Two bosons and an impurity in a one-dimensional trap

Two identical bosons A of mass 3 and an atom B of mass 4 move on a continuous line, each in a harmonic trap with ħ = ω = 1. Pairs repel by gδ(x − x′), with g(AA) = 0.5 and g(AB) = 3. E is the third level of even parity of the internal motion, without the centre of mass's ½.

Bounds are rounded outwards (lower ones down, upper ones up). Gaps come from the printed numbers.

In mass-scaled coordinates this is a plane oscillator, where a pair of reduced mass μ makes a δ line of strength γ = g√μ: 0.5√(3/2) = 0.61237 for AA and 3√(12/7) = 3.9279 for AB. Each ordering fills a wedge of angle φ, with cos²φ = (3/2) × (12/7)/3² = 2/7 (57.688°) for AAB and cos²φ = (12/7) × (12/7)/4² = 9/49 (64.623°) for ABA. Free levels are 1, 3, 3, 5, 5, 5, 7, 7, …, and hard cores on all three pairs give 3 + 180°/64.623° in ABA, so 3 ≤ E ≤ 5.786.

In the free states with (2, 0) and (0, 2) quanta along and across AA, √π V = 0.61237 × [[1, 0], [0, 1/2]] + 2 × 3.9279 × [[33/98, 15/49], [15/49, 27/49]] ≈ [[3.258, 2.405], [2.405, 4.635]], with eigenvalues 1.445 and 6.448, so first order estimates 3 + 6.448/√π = 6.638, beyond even the hard-core value.

Weinstein weakens each line by letting it act on only n Hermite modes. With G their free resolvent, each negative eigenvalue of 1/γ + G(ε) is a level lifted above ε. Take ε = 4.06 and the mode exp(−x²/2), which leaves 3.56 for the motion across. On one line G = Γ(−1.53)/2Γ(−1.03) = 0.0353. Between lines √π G = Σⱼ C(2j, j) 4⁻ʲ cos²ʲφ/(2j + 1 − ε):
AA and AB: −1/3.06 − (1/7)/1.06 + (3/98)/0.94 + (5/686)/2.94 + (5/2744)/4.94 + …, so the whole series gives G = −0.2404
AB and the other AB: −1/3.06 − (9/98)/1.06 + (243/19208)/0.94 + 0.00194/2.94 + 0.000311/4.94 + …, so G = −0.2253.
On AA and the normalized sum of the AB modes (whose coupling to AA gains √2), 1/γ + G = [[1.6330 + 0.0353, −0.3400], [−0.3400, 0.2546 + 0.0353 − 0.2253]], with eigenvalues −0.0045 and 1.74. Of three free levels under 4.06, two can stay, so E ≥ 4.06. At 4.11, [[1.698, −0.329], [−0.329, 0.100]] lifts zero of three, too few.

Rayleigh–Ritz with polynomials in each wedge's polar coordinates gives upper bounds. Gaps are relative to the shift from 3, about 1.53.
n | trial functions | lower | upper | gap | time
1 | hard cores | 4.06 | 5.79 | 113% | 80 ms
2 | 15 | 4.18 | 5.00 | 54% | 80 ms
4 | 45 | 4.512 | 4.535 | 1.5% | 90 ms
8 | 91 | 4.5304 | 4.5347 | 0.28% | 0.13 s
16 | 191 | 4.5335 | 4.5347 | 0.078% | 0.23 s
32 | 305 | 4.53430 | 4.53465 | 0.023% | 0.51 s
So 4.53430 ≤ E ≤ 4.53465. Eight modes give 4.238 without AA (whose trial ⟨V⟩ is 0.232) and 3.274 without AB (whose trial ⟨V⟩ is 0.379).

The same methods enclose the other low levels of this symmetry.
level | free | bounds (lower at n = 8) | all cores hard
lowest | 1 | [2.6488, 2.6502] | 1 + 180°/64.623° ≈ 3.785 in ABA
second | 3 | [3.481894, 3.481950] | 1 + 180°/57.688° ≈ 4.120 in AAB
fourth | 5 | [5.43010, 5.43027] | 3 + 180°/57.688° ≈ 6.120 in AAB
fifth | 5 | [5.707543, 5.707548] | 1 + 360°/57.688° ≈ 7.240 in AAB
sixth | 5 | [6.4363, 6.4453] | 5 + 180°/64.623° ≈ 7.785 in ABA

Scaling all couplings:
g(AA), g(AB) | lower at n = 16 | upper
0.05, 0.3 | 3.326132 | 3.326165
0.25, 1.5 | 4.09975 | 4.10053
1, 6 | 4.94137 | 4.94229
5, 30 | 5.696704 | 5.696802